The anatomy of a DQG certificate for triplet nitroxyl (HNO) with N–H at 2.1 Å, (12e, 9o)

The model geometry, chosen for the triplet, is Cs, with these bond lengths in Å: N–O 1.21; N–H 1.03. Angle: H–N–O 120°. From there N–H is set to 2.1 Å, the pieces moving rigidly. H is the Coulomb Hamiltonian of 12 electrons in the 9 natural orbitals of a ³A″ CASSCF/cc-pVDZ solution, with 2 inner orbitals (2 a′) kept full. This finite model is defined by its integrals in double precision, and its lower bounds say nothing about the continuum.

Orbitals (Cs labels; main atomic weights):
1 (a′): mainly s; O 2s 82%, N 2s 13%
2 (a′): on N; N 2s 72%, N 2p 11%
3 (a″): π(N–O); O 2p 69%, N 2p 31%
4 (a′): σ(N–O); O 2p 54%, N 2p 43%
5 (a′): in-plane π(N–O); O 2p 64%, N 2p 36%
6 (a″): π*(N–O); N 2p 69%, O 2p 31%
7 (a′): H 1s
8 (a′): in-plane π*(N–O); N 2p 62%, O 2p 34%
9 (a′): σ*(N–O); N 2p 42%, O 2p 30%

The determinant Φ with occupations |222221100⟩ and unpaired spins up lies at −129.7262 hartree. E is H's lowest triplet eigenvalue, in millihartree (mEh) from there, and −E will be called the correlation energy. Which spin and symmetry blocks of the D, Q and G conditions carry the lower bound, and which squares hold its slack?

Energy bounds are rounded outwards (lower ones down, upper ones up). The gaps and percentages that follow come from the printed numbers, except the channels' shares in Φ and Ψ, which are rounded to add up to 100%.

⟨H⟩ is linear in the one- and two-electron density matrices (the moments), so its minimum under conditions that every state obeys is a lower bound, here certified in interval arithmetic. The minimizing moments are called the optimum. With annihilators a, occupations n = a†a and their total N, ⟨B†B⟩ ≥ 0 for any linear combination B of monomials aa (D), a†a† (Q) or a†a (G). The moments are averaged over the triplet (Φ's and Ψ's below, too), and obey the sum rules ⟨S²⟩ = 2 and ⟨X(N − 12)⟩ = 0 for X = 1 or a†a. So the 12 electrons form 20 singlet and 46 triplet pairs, and the 6 holes 5 and 10. The singlet operators are P(p,q) = (a_p↑a_q↓ + a_q↑a_p↓)/√2, P(p,p) = a_p↑a_p↓ and C(p,q) = (a†_p↑a_q↑ + a†_p↓a_q↓)/√2, and the triplets are represented by R(p,q) = a_p↑a_q↑ and M(p,q) = a†_p↑a_q↓. Each condition thus splits into a singlet and a triplet channel, which are matrices with a row for each operator.

Full CI (1,722 ³A″ functions) gives a state Ψ with the leading weights |222221100⟩ 0.924, |222201120⟩ 0.022, |221212110⟩ 0.017, |222111111⟩ 0.012, |221122101⟩ 0.0062, |222021102⟩ 0.0045 and occupations 1.998, 1.992, 1.972, 1.969, 1.916, 1.027, 1.001, 0.092, 0.034. Ψ proves E ≤ −138.4 and is numerically exact, so a lower bound's gap to that is its own slack. DQG gives E ≥ −162.0 in 0.8 s, a gap of 23.6 mEh, or 17% of the correlation energy.

The multipliers found write H − L = Σ w B†B, with L the bound and w ≥ 0 in mEh, up to the sum rules and the spin average. So in Φ the squares add up to −L = 162 mEh. These are the largest, with the leading terms of each normalized B (all such details are uncertified).
block | terms of B that annihilate Φ | its other terms | w | ⟨B†B⟩ in Φ | product
G singlet A′ | 0.69 C(4,9) + 0.40 C(5,8) + 0.34 C(3,6) + … | 0.18 C(8,5) + 0.17 C(6,3) − 0.17 C(2,2) − 0.13 C(7,7) + 0.12 C(9,4) + … | 1770 | 0.062 | 110
Q singlet A′ | 0.74 P†(1,1) − 0.41 P†(1,2) + 0.36 P†(2,2) + … | 0.08 P†(8,8) + 0.05 P†(9,9) − 0.02 P†(7,8) | 923 | 0.010 | 9.23
Q singlet A′ | 0.79 P†(2,2) + 0.44 P†(1,2) − 0.18 P†(3,6) + … | 0.07 P†(8,8) + 0.04 P†(9,9) − 0.01 P†(7,9) + … | 639 | 0.0063 | 4.03
D singlet A′ | 0.83 P(9,9) + 0.50 P(8,8) + 0.18 P(6,6) + … | 0.09 P(5,5) + 0.07 P(4,4) + 0.06 P(2,2) + 0.04 P(3,3) + 0.03 P(1,1) + … | 163 | 0.021 | 3.42
That is 78% of the sum.

In Ψ they add up to the gap, and the bound would be exact if every B annihilated Ψ. These are the largest there.
block | terms of B that annihilate Φ | its other terms | w | ⟨B†B⟩ in Ψ | product
G singlet A′ | 0.69 C(4,9) + 0.40 C(5,8) + 0.34 C(3,6) + … | 0.18 C(8,5) + 0.17 C(6,3) − 0.17 C(2,2) − 0.13 C(7,7) + 0.12 C(9,4) + … | 1770 | 0.0014 | 2.48
G triplet A′ | 0.49 M(1,9) + 0.49 M(4,4) + 0.48 M(9,9) + … | 0.04 M(9,4) + 0.03 M(8,5) + 0.02 M(6,3) − 0.01 M(9,1) + … | 760 | 0.0015 | 1.14
G singlet A′ | −0.45 C(9,9) + 0.27 C(1,4) + 0.20 C(7,8) + … | 0.68 C(7,7) − 0.32 C(4,4) + … | 762 | 0.0014 | 1.07
G singlet A′ | 0.49 C(5,8) − 0.48 C(4,9) + 0.33 C(1,9) + … | −0.09 C(4,4) + 0.08 C(5,5) + 0.06 C(8,5) + 0.06 C(3,3) + 0.06 C(6,3) + … | 393 | 0.0022 | 0.865
That is 24% of the sum.

Each channel's share of those two sums, over all its squares before rounding, and the bound without it:
channel | rows | in Φ | in Ψ | E ≥ without it | factor on the gap
D singlet | 45 | 3% | 5% | −167.9 | ×1.25
D triplet | 36 | < 1% | < 1% | −162.0 | ×1.00
Q singlet | 45 | 18% | 21% | −220.9 | ×3.50
Q triplet | 36 | 1% | 7% | −169.6 | ×1.32
G singlet | 81 | 73% | 45% | −945 | ×34.2
G triplet | 81 | 5% | 22% | −175.2 | ×1.56

Without the G singlet, the optimum violates G, for example on orbitals 3 [π(N–O)], 4 [σ(N–O)], 5 [in-plane π(N–O)], 6 [π*(N–O)], 8 [in-plane π*(N–O)] and 9 [σ*(N–O)]. Take B₁ = a†₆↑a₃↑, B₂ = a†₅↑a₈↑ and B₃ = a†₄↑a₉↑.
rounded mean of | Ψ | optimum
B₁†B₁ = n₃↑(1−n₆↑) = n₃↑ − n₃↑n₆↑ | 0.486 | 0.681
B₂†B₂ = (1−n₅↑)n₈↑ = n₈↑ − n₅↑n₈↑ | 0.040 | 0.197
B₃†B₃ = (1−n₄↑)n₉↑ = n₉↑ − n₄↑n₉↑ | 0.015 | 0.176
B₁†B₂ = a†₃↑a₆↑a†₅↑a₈↑ = a†₃↑a†₅↑a₈↑a₆↑ | −0.038 | −0.375
B₁†B₃ = a†₃↑a₆↑a†₄↑a₉↑ = a†₃↑a†₄↑a₉↑a₆↑ | −0.026 | −0.378
B₂†B₃ = a†₈↑a₅↑a†₄↑a₉↑ = −a†₄↑a†₈↑a₉↑a₅↑ | 0.019 | −0.006
For B = B₁ + B₂ + B₃, the last column gives ⟨B†B⟩ = 0.681 + 0.197 + 0.176 − 2×0.375 − 2×0.378 − 2×0.006 = −0.464, against 0.451 in Ψ.

Without the Q singlet, the optimum violates Q, for example on orbitals 3 [π(N–O)] and 6 [π*(N–O)]. Take B₁ = a†₆↑a†₆↓ and B₂ = a†₃↑a†₃↓.
rounded mean of | Ψ | optimum
B₁†B₁ = (1−n₆↑)(1−n₆↓) = 1 − n₆↑ − n₆↓ + n₆↑n₆↓ | 0.000 | 0.208
B₂†B₂ = (1−n₃↑)(1−n₃↓) = 1 − n₃↑ − n₃↓ + n₃↑n₃↓ | 0.000 | −0.019
B₁†B₂ = a₆↓a₆↑a†₃↑a†₃↓ = a†₃↑a†₃↓a₆↓a₆↑ | 0.000 | −0.146
The last column's −0.019 for B₂ is already impossible, and the cross term makes it worse. For B = B₁ + 2B₂, ⟨B†B⟩ = 0.208 − 4×0.019 − 4×0.146 = −0.452, against 0.000 in Ψ.

Without the G triplet, the optimum violates G, for example on orbital 2 [on N]. For B = a†₂↑a₂↓, B†B = (1−n₂↑)n₂↓ = n₂↓ − n₂↑n₂↓ has the mean 0.001 in Ψ, but −0.012 in that optimum.

Without the Q triplet, the optimum violates Q, for example on orbitals 5 [in-plane π(N–O)] and 8 [in-plane π*(N–O)]. For B = a†₅↑a†₈↑, B†B = (1−n₅↑)(1−n₈↑) = 1 − n₅↑ − n₈↑ + n₅↑n₈↑ has the mean 0.002 in Ψ, but −0.017 in that optimum.

Without the D singlet, the optimum violates D, for example on orbital 6 [π*(N–O)]. For B = a₆↓a₆↑, B†B = n₆↑n₆↓ has the mean 0.027 in Ψ, but −0.058 in that optimum.

Dropping a single symmetry block of G gives these lower bounds, and factors on the gap.
symmetry | rows | singlet | triplet
A′ | 53 | −933 (×33.7) | −175.0 (×1.55)
A″ | 28 | −166.4 (×1.19) | −162.5 (×1.02)